Ground-state bootstrap of a chain of double wells

On the whole of ℝ³, with ħ = 1, H = 0.5p_x² + 0.5p_y² + p_z² + V and
  V = −(x² + y² + z²) + 0.5(x⁴ + y⁴ + z⁴) + 0.5(xy + yz) − 0.25x.
Bound the ground energy E₀ on both sides.

Bounds, including derived ones, are rounded outwards (lower ones down, upper ones up). Widths, growth factors and percentages come from the printed numbers.

Expanded, V = 0.5x⁴ + 0.5y⁴ + 0.5z⁴ − x² + 0.5xy − y² + 0.5yz − z² − 0.25x. The partial derivatives of V are
  V_x = 2x³ − 2x + 0.5y − 0.25
  V_y = 2y³ + 0.5x − 2y + 0.5z
  V_z = 2z³ + 0.5y − 2z
Stationarity, ⟨[H, O]⟩ = 0, gives
  O = xp_x: ⟨p_x²⟩ = 2⟨x⁴⟩ − 2⟨x²⟩ + 0.5⟨xy⟩ − 0.25⟨x⟩
  O = yp_y: ⟨p_y²⟩ = 2⟨y⁴⟩ + 0.5⟨xy⟩ − 2⟨y²⟩ + 0.5⟨yz⟩
  O = zp_z: ⟨p_z²⟩ = ⟨z⁴⟩ + 0.25⟨yz⟩ − ⟨z²⟩
  O = p_x: 2⟨x³⟩ − 2⟨x⟩ + 0.5⟨y⟩ − 0.25 = 0
  O = p_y: 2⟨y³⟩ + 0.5⟨x⟩ − 2⟨y⟩ + 0.5⟨z⟩ = 0
So E₀ = ⟨ε⟩, with ε = 1.5x⁴ + 1.5y⁴ + 1.5z⁴ − 2x² + xy − 2y² + yz − 2z² − 0.375x.

Every state has ⟨O†O⟩ ≥ 0, and the ground state also has ⟨O†[H, O]⟩ ≥ 0, as O cannot lower its energy. For O = ∂_x + W, with a polynomial W, these are ⟨P⟩ ≥ 0 and ⟨N⟩ ≥ 0, where
  P = xV_x + W² − W_x, N = ½V_xx − 2WV_x + 0.5W_x² + 0.5W_y² + W_z², and likewise in the other variables, with their own ⟨p²⟩ from above as the first term of P.

From below:
  O = ∂_x − 0.3 + 0.6x + 0.4y − 0.1z + 0.2x²: P₁ = 2.04x⁴ + 0.24x³ + 0.16x²y − 0.04x²z − 1.76x² + 0.98xy − 0.12xz + 0.16y² − 0.08yz + 0.01z² − 1.01x − 0.24y + 0.06z − 0.51
  O = ∂_y + 0.2 + 0.4x + 0.7y + 0.3z − 0.1x²: P₂ = 0.01x⁴ + 2y⁴ − 0.08x³ − 0.14x²y − 0.06x²z + 0.12x² + 1.06xy + 0.24xz − 1.51y² + 0.92yz + 0.09z² + 0.16x + 0.28y + 0.12z − 0.66
  O = ∂_z − 0.1 − 0.1x + 0.3y + 0.6z: P₃ = z⁴ + 0.01x² − 0.06xy − 0.12xz + 0.09y² + 0.61yz − 0.64z² + 0.02x − 0.06y − 0.12z − 0.59
  ε − 0.5P₁ − 0.5P₂ − P₃ = 0.475x⁴ + 0.5y⁴ + 0.5z⁴ − 0.08x³ − 0.01x²y + 0.05x²z − 1.19x² + 0.04xy + 0.06xz − 1.415y² − 0.03yz − 1.41z² + 0.03x + 0.04y + 0.03z + 1.175
This equals −2.06 + vᵀGv, where the positive pivots of G's Gaussian elimination show that it is a sum of squares:
  v = (z², y², x², z, y, x, 1), G = [0.5, 0, 0, 0, 0, 0, −0.75; 0, 0.5, 0, 0, 0, 0, −0.73; 0, 0, 0.475, 0.025, −0.005, −0.04, −0.64; 0, 0, 0.025, 0.09, −0.015, 0.03, 0.015; 0, 0, −0.005, −0.015, 0.045, 0.02, 0.02; 0, 0, −0.04, 0.03, 0.02, 0.09, 0.015; −0.75, −0.73, −0.64, 0.015, 0.02, 0.015, 3.235], pivots ≈ 0.50, 0.50, 0.48, 0.089, 0.042, 0.060, 0.066
Hence E₀ ≥ −2.06.

From above:
  O = ∂_x + 1.9x + 0.1y: N₄ = −7.6x⁴ − 0.4x³y + 10.6x² − 1.5xy − 0.1y² + 0.95x + 0.05y + 0.81
  O = ∂_y + 0.1x + 1.8y + 0.1z: N₅ = −0.4xy³ − 7.2y⁴ − 0.4y³z − 0.1x² − 1.4xy − 0.2xz + 10.2y² − 1.4yz − 0.1z² + 0.635
  O = ∂_z + 0.1y + 1.7z: N₆ = −0.4yz³ − 6.8z⁴ − 0.1y² − 1.3yz + 9.8z² + 1.895
  −ε − 0.21N₄ − 0.24N₅ − 0.24N₆ − 0.07V_x − 0.09V_y − 0.01V_z = 0.096x⁴ + 0.084x³y + 0.096xy³ + 0.228y⁴ + 0.096y³z + 0.096yz³ + 0.132z⁴ − 0.14x³ − 0.18y³ − 0.02z³ − 0.202x² − 0.349xy + 0.048xz − 0.403y² − 0.352yz − 0.328z² + 0.2705x + 0.1295y − 0.025z − 0.7598
This is −1.7 plus a sum of squares, whose exact Gram matrix has size 9.
Hence E₀ ≤ 1.7.

Give weight 1 to x, y and z and weight 2 to each momentum. Both conditions, for all O up to a total weight, and stationarity, for products of two such O, form a semidefinite program in the moments. Its least and greatest ⟨H⟩ bound E₀, and its duals are checked exactly. The width between the bounds is relative to the zero-point energy, E₀ − min V ≈ 3.22.

constraints | free moments | lower | upper | width | seconds
⟨V⟩ with position moments only | 34 | −2.9701 | none | — | 0.03
weight 2, without ⟨O†[H, O]⟩ ≥ 0 | 28 | −1.52 | none | — | 0.04
weight 2 (13 operators) | 46 | −1.52 | 1.47 | 0.93 | 0.09
weight 3 (32 operators) | 134 | 0.177 | 0.78 | 0.19 | 2
weight 4 (71 operators) | 263 | 0.2524 | 0.351 | 0.031 | 22

Trial states give E₀ ≤ 0.324 (Hartree product) and E₀ ≤ 0.2536 (24 oscillator states a variable).

With constraints left out at weight 3, each bound's distance from the opposite end of the best interval, [0.2524, 0.2536], grows by the factor in brackets:

restriction | lower | upper
momenta appear in no product | 0.14 (×1.5) | 1.31 (×2.0)
⟨O†O⟩ only without momenta | −2.55 (×37) | 1.33 (×2.0)
⟨O†[H, O]⟩ ≥ 0 only to weight 2, stationarity kept | −1.52 (×23) | 1.47 (×2.3)
no O of weight 3 acts on x | −0.28 (×7.0) | 0.92 (×1.3)
no O of weight 3 acts on z | −0.44 (×9.1) | 0.98 (×1.4)

The same constraints bound other means. The further columns are uncertified.

mean of | certified at weight 3 | a loose optimum at weight 2, without ⟨O†[H, O]⟩ ≥ 0 | Hartree product state
x | [−0.5, 0.8] | 0.044 | 0.63
y | [−0.8, 0.7] | −0.0034 | −0.55
z | [−0.46, 0.48] | 0.00027 | 0.25
x² | [0.51, 1.00] | 1.29 | 0.81
y² | [0.52, 1.05] | 1.43 | 0.76
z² | [0.59, 0.89] | 1.36 | 0.70
xy | [−0.71, 0.09] | −0.88 | −0.35
yz | [−0.54, 0.01] | −0.81 | −0.14
xz | [−0.22, 0.46] | 0.57 | 0.15

The covariance of x and y is in [−1.3, 0.8], which leaves its sign open. A Gaussian with variances 0.3, 0.33 and 0.56, centred at (0.7, −0.61, 0.21), gives E₀ ≤ 0.536, above the best upper bound by 8.8% of the zero-point energy. The harmonic approximation min V + ½Σω, with min V ≈ −2.970 and ω ≈ 2.43, 2.65, 3.37, gives 1.255, which is provably too high.